Weighted clusters for the spin-1/2 ring-exchange model on a modulated body-centred cubic lattice, J = (0.8, 0.8, 1, 0.5), K = 0.5

Spins 1/2 sit on an infinite body-centred cubic lattice with a periodic pattern of couplings. Its 3D cell has four sites (A1 to A4), and A2(−1,0,0) is A2 shifted by (−1,0,0) cells. Each cell's 16 bonds form four symmetry classes:
class 1, J₁ = 0.8: A1–A2, A1–A2(−1,0,0), A3–A4, A3–A4(1,0,0) (making chains)
class 2, J₂ = 0.8: A1–A2(0,−1,0), A1–A2(−1,−1,0), A3–A4(0,−1,0), A3–A4(1,−1,0) (making chains)
class 3, J₃ = 1: A1–A3, A1–A3(−1,0,0), A2–A4, A2–A4(1,0,0) (making chains)
class 4, J₄ = 0.5: A1–A4(0,0,1), A1–A4(−1,0,1), A2–A3(0,1,1), A2–A3(−1,1,1) (making chains)
H = Σ J Sᵢ·Sⱼ + K Σ R counts each bond once, with K = 0.5 and ħ = 1. Each cell has a term R on the rings A1–A2(−1,−1,0)–A4(0,−1,0)–A3(−1,0,0) and A1–A2(0,−1,0)–A4(0,−1,0)–A3. It is the cyclic permutation of the four spins plus its inverse. Bound the ground-state energy per site, e.

Bounds are rounded outwards (lower ones down, upper ones up). Unless stated otherwise, gaps and percentages come from the printed numbers.

Let c₁, c₂, c₃, c₄ be the means of ⟨S·S⟩ over each class and r that of ⟨R⟩ over the rings. Then e = 0.8 c₁ + 0.8 c₂ + c₃ + 0.5 c₄ + 0.25 r. One bond has S·S = −3/4, 1/4 at total spin 0, 1, with levels −0.6, 0.2 in classes 1 and 2; −0.75, 0.25 in class 3; −0.375, 0.125 in class 4. R lies between −2 and 2. Term by term, e ≥ −2 × 0.6 − 0.75 − 0.375 − (1/2) × 1 = −2.8250.

Any state bounds e from above. These repeat a unit along the given cell vectors, perhaps with commuting or disjoint gates on top, so that interval arithmetic can evaluate them on the infinite lattice.
optimized unit | repeated by | e ≤
eight unentangled spins | (1,0,0) (1,−1,−2) (0,1,0) | −0.775 + 10⁻⁶
two 12-site clusters | (2,−1,0) (1,1,0) (1,−1,−2) | −0.8645
two 12-site clusters joined by six 4-site gates | (2,−1,0) (1,1,0) (1,−1,−2) | −0.8978

For Anderson's cluster bound, spread one cell's total couplings, 3.2 for c₁, 3.2 for c₂, 4 for c₃, 2 for c₄ and 1 for r, over the matching terms in a cluster, to make an operator W. Averaged over its symmetry copies, ⟨W⟩ = 4e in the ground state, so e ≥ λ/4 for its lowest eigenvalue λ. The weights can be tuned, and other terms added with weights that cancel over equivalent places, since neither changes that average. These are five of 32 clusters tried with tuned weights, each the best trade-off of bound and simplicity in its size range, except III, picked as a weaker contrast:
I, a square with four of its 20 neighbours: A1, A2, A4, A2(−1,0,0), A1(0,1,0), A3(−1,1,1), A3(0,1,0), A3(−1,1,0)
II, a square with six of its 20 neighbours: A1, A2, A4, A2(−1,0,0), A1(0,1,0), A3(−1,1,1), A3, A3(−1,0,0), A3(0,1,0), A3(−1,1,0)
III, a square with six of its 22 neighbours: A1, A3, A4(0,−1,0), A2(−1,−1,0), A2(0,−1,0), A3(−1,0,0), A2(0,−1,−1), A3(−1,0,1), A4, A1(0,−1,0)
IV, A1 with its eight neighbours and four further sites: A1, A2(0,−1,0), A2(−1,−1,0), A4(0,−1,0), A3, A3(−1,0,0), A2, A2(−1,0,0), A4(0,0,1), A4(−1,0,1), A3(−1,1,1), A1(1,0,0), A1(−1,0,0)
V, a square with twelve of its 20 neighbours: A1, A3, A4(0,−1,0), A2(0,−1,0), A1(1,0,0), A3(−1,0,0), A2(−1,−1,0), A4(1,−1,0), A2, A4, A1(0,−1,0), A3(0,−1,0), A4(0,0,1), A2(0,−1,−1), A3(−1,0,1), A1(1,−1,−1)

The table has certified lower bounds on e, with the number of free weights in brackets. The gap is from a row's best bound to the best trial state's energy, relative to 0.9603, that state's depth below the infinite-temperature energy 0.0625.
cluster | sites | bonds by class | equal weights | tuned weights | added pair terms | added four-site terms | gap | seconds
I | 8 | 2+4+4+2 | −1.2965 | −1.1990 (2) | −1.1774 (5) | −1.1773 (13) | 29% | 0.2
II | 10 | 4+4+6+2 | −1.1741 | −1.1299 (4) | −1.1101 (11) | −1.0954 (45) | 21% | 0.7
III | 10 | 4+4+4+4 | −1.1606 | none free | −1.1371 (2) | none free | 25% | 0.1
IV | 13 | 4+8+6+6 | −1.2812 | −1.0730 (8) | −1.0247 (18) | not run | 13% | 3
V | 16 | 10+6+8+8 | −1.1447 | −1.0674 (7) | −1.0557 (11) | not run | 16% | 23
On IV, tuned weights close 54% of the gap from −1.2812 and added pair terms 13%.

Number the sites of IV from 1 to 13. Each row's terms share its weight evenly.
for | terms | equal weight | mean in a ground state of that W | tuned weight
c₁ | 1–7, 1–8 | 1.6 | −0.138 | 3.12
c₁ | 7–12, 8–13 | 1.6 | −0.619 | 0.08
c₂ | 1–2, 1–3 | 0.8 | −0.234 | 3.08
c₂ | 2–12, 3–13 | 0.8 | −0.132 | 0.2
c₂ | 4–5, 4–6 | 0.8 | −0.248 | −0.1
c₂ | 9–11, 10–11 | 0.8 | −0.441 | 0.02
c₃ | 1–5, 1–6 | 4/3 | −0.234 | 3.57
c₃ | 2–4, 3–4 | 4/3 | −0.249 | 0.19
c₃ | 5–12, 6–13 | 4/3 | −0.174 | 0.24
c₄ | 1–9, 1–10 | 2/3 | −0.104 | 2.02
c₄ | 7–11, 8–11 | 2/3 | −0.221 | −0.02
c₄ | 9–12, 10–13 | 2/3 | −0.265 | 0
r | 1–2–4–5, 1–3–4–6 | 1 | −1.800 | 1
Equal weights let c₁ be −0.619 on 7–12 but −0.138 on the equivalent 1–7. Tuning gives these two terms the weights 0.040 and 1.6, and both means become −0.236 in a mixture of the tuned W's lowest states. For total Sᶻ = 1/2, 3/2, 5/2, 7/2, 9/2, W's lowest levels are −4.2929, −4.2929, −4.2924, −4.2917, −4.1654, and no other sector goes below the least of them. With these rounded weights, interval Cholesky factorization proves W ≥ −4.2929, so e ≥ −1.0733. The table's −1.0730 comes from a separate certificate, with the weights tuned to seven decimals.

That optimum still tells apart operators that the lattice makes equivalent. Added terms equalize the sets (a), (b) and (c) in turn, each the best of up to four tried, using eight of the ten further free weights.
set | added terms | mean just before its turn | weight
(a) | S·S on 1–12, 1–13 | 0.118 | 0.211
(a) | S·S on 2–3 | −0.147 | −0.461
(a) | S·S on 5–6 | −0.129 | −0.316
(a) | S·S on 7–8 | 0.248 | 0.34
(a) | S·S on 9–10 | 0.250 | 0.226
(b) | S·S on 1–11 | 0.188 | −0.637
(b) | S·S on 2–9, 3–10 | 0.226 | 0.071
(b) | S·S on 7–9, 8–10 | 0.233 | 0.566
(c) | S·S on 2–10, 3–9 | 0.227 | −0.548
(c) | S·S on 7–10, 8–9 | 0.244 | 0.566
(c) | S·S on 11–12, 11–13 | 0.178 | −0.018
The 13 earlier weights are now 3.171, 0.029, 2.817, −0.001, 0.521, −0.137, 3.276, 0.627, 0.097, 2.202, −0.218, 0.016, 1. With this rounding, W ≥ −4.0997, so e ≥ −1.0250, a gain of 0.0483. With unrounded weights, the three steps bring 90%, 6% and 4% of the gain. The table's −1.0247 comes from a separate certificate, with all 18 free weights tuned to seven decimals.

The best lower bound is the table's entry for IV with added pair terms, whose certificate isn't printed. So −1.0247 ≤ e ≤ −0.8978, which is 0.1228 to 0.2497 below the unentangled state's −0.775. Diagonalizing 20 sites with periods (2,1,0) (2,−1,−1) (1,0,1) gives an uncertified −0.8138, which the upper bound rules out for the infinite lattice.
uncertified mean | optimum of cluster IV | best trial state | difference × coefficient in e
c₁ | −0.3023 | −0.2302 | 0.0577
c₂ | −0.2812 | −0.2880 | −0.0054
c₃ | −0.2993 | −0.3079 | −0.0086
c₄ | −0.2479 | −0.2005 | 0.0237
r | −0.5389 | −0.3007 | 0.0596
The last column adds up to 0.1270, which differs from cluster IV's gap of 0.1269 owing to rounding.

Retuning cluster IV, without added terms, at other values of K gives these bounds, beside some of its uncertified means:
K | e ≥ | r
−0.1 | −0.9878 | 0.28
0.1 | −0.9762 | −0.04
0.3 | −0.9939 | −0.30
0.7 | −1.2249 | −1.59
0.9 | −1.3878 | −1.66
1.3 | −1.7299 | −1.75
Used as a trial state at another K, the original ground state has energy e + (0.5 r)(K − 0.5), which can't be below that row's bound. Since e ≤ −0.8978, K = −0.1 gives r ≤ (−0.9878 + 0.8978)/(−0.3) ≤ 0.300.